How low can the lattice energy of rigid-ion Ag₂WO₄ be, over all crystal structures?

Ions are modelled as classical hard spheres with central point charges: Ag⁺ of radius 1.15 Å, W⁶⁺ of radius 0.6 Å and O²⁻ of radius 1.4 Å. Two ions that don't overlap have the energy Z_i Z_j/r, with r in Å, so the unit is e²/(4πε₀ Å), about 14.4 eV. The radii only define a model, which needn't reproduce a real compound. Bound E₀, the infimum of the Ewald energy per formula unit over all periodic arrangements with the composition Ag₂WO₄, at any density and with any cell.

Bounds are rounded outwards (lower ones down, upper ones up), and the separate crystals' energies up. Gaps come from the printed bounds, as does the final percentage saved, which is rounded up.

Onsager spreads each charge over its ion's surface. By Newton's theorem no pair energy changes, and the total with the self-energies Z²/(2R) is a nonnegative field energy. So E₀ ≥ −(2/1.15 + 36/0.6 + 16/1.4)/2 ≈ −(1.7391 + 60 + 11.4286)/2 ≥ −36.6. Shells of like sign may overlap, since that only lowers their repulsion. So the cations' shells can grow by δ if the anions' shrink by δ. The best δ solves 2/(1.15 + δ)² + 36/(0.6 + δ)² = 16/(1.4 − δ)², and δ = 0.61 gives E₀ ≥ −(2/1.76 + 36/1.21 + 16/0.79)/2 ≈ −(1.1364 + 29.7521 + 20.2532)/2 ≥ −25.58.

The contact distances are Ag–Ag 2.3, Ag–W 1.75, Ag–O 2.55, W–W 1.2, W–O 2, O–O 2.8, and the radius ratios are 0.82 and 0.43. Each structure type (or its antitype) below has its free parameters tuned within a range and is shrunk until ions touch. Only the nearest shells are listed.
type | O around Ag | O around W | touching, to 0.5% | volume (Å³) | E, at most
K₂NiF₄ (c/a = 3.45) | 1 at 2.55, 4 at 2.85 | 6 at 2.00, 16 at 4.47 | Ag–O, W–O | 110 | −19.84
spinel | 6 at 2.55, 6 at 4.23 | 4 at 2.00, 12 at 4.07 | Ag–O, W–O | 120 | −18.16
The first is I4/mmm with a = 4.001 and c/a = 3.447, Ag at (0, 0, 0.33), W at (0, 0, 0), O at (0, 1/2, 0) and (0, 0, 0.145). Separate crystals, Ag₂O (fluorite type, −1.975) + WO₃ (ReO₃ type, −17.907), give −19.88, which is lower.
The K₂NiF₄ type lies 5.74 above the better smearing bound. No shells overlap in it, so all of that is field energy.

More generally, replace each pair energy by a smooth h_ij(r) that is no larger beyond contact. If the matrix of Fourier transforms ĥ_ij(k) is positive semidefinite, the sum of h over all pairs and self-pairs is a sum of squares over k, so E₀ ≥ −[2h_AgAg(0) + h_WW(0) + 4h_OO(0)]/2. A semidefinite program takes h_ij as a Gaussian-smoothed pair energy plus a polynomial in r² times a Gaussian, and interval arithmetic verifies it. Its dual is the relaxed optimum, a set of neighbour shells (uncertified, and counted only above 0.02 neighbours) that no crystal need have. Gaps are relative to the best lattice energy found.
method | O touching Ag | O touching W | h_AgAg(0), h_WW(0), h_OO(0) | lower bound | gap | seconds (per Gaussian width)
ionic radii | – | – | 0.870, 60.000, 2.857 | −36.6 | 84% | –
shifted radii | – | – | 0.5682, 29.7521, 5.0633 | −25.58 | 29% | –
degree 3 | 0 | 9.26 | 0.477, 21.795, 5.195 | −21.77 | 9.5% | 0.3
degree 7 | 1.26 | 8.4 | 0.459, 21.948, 4.926 | −21.29 | 7.1% | 0.7
degree 15 | 1.3 | 8.3 | 0.456, 21.937, 4.908 | −21.25 | 6.9% | 1.5
degree 23 | 1.31 | 8.29 | 0.4560, 21.9369, 4.9077 | −21.24 | 6.8% | 3.1
So −21.24 ≤ E₀ ≤ −19.88.

nearest shells | relaxed optimum | K₂NiF₄ type
Ag around Ag | 1.57 at 5.71, 0.25 at 7.00 | 4 at 3.59, 4 at 4.00
W around Ag | 1.53 at 4.20, 1.59 at 6.43 | 4 at 3.67, 1 at 4.55
O around Ag | 1.31 at 2.55, 3.33 at 4.42 | 1 at 2.55, 4 at 2.85
W around W | 10.5 at 3.67, 3.2 at 4.47 | 4 at 4.00, 4 at 5.66
O around W | 8.29 at 2.00, 26.4 at 3.86 | 6 at 2.00, 16 at 4.47
O around O | 12.2 at 2.80, 11.9 at 4.20 | 6 at 2.83, 4.5 at 4.00
Without the hard cores between like charges, the bound falls to −22.93, and the optimum has O–O pairs at 2.12.

So forming Ag₂WO₄ from the separate crystals above can save at most 6.9% of their lattice energy.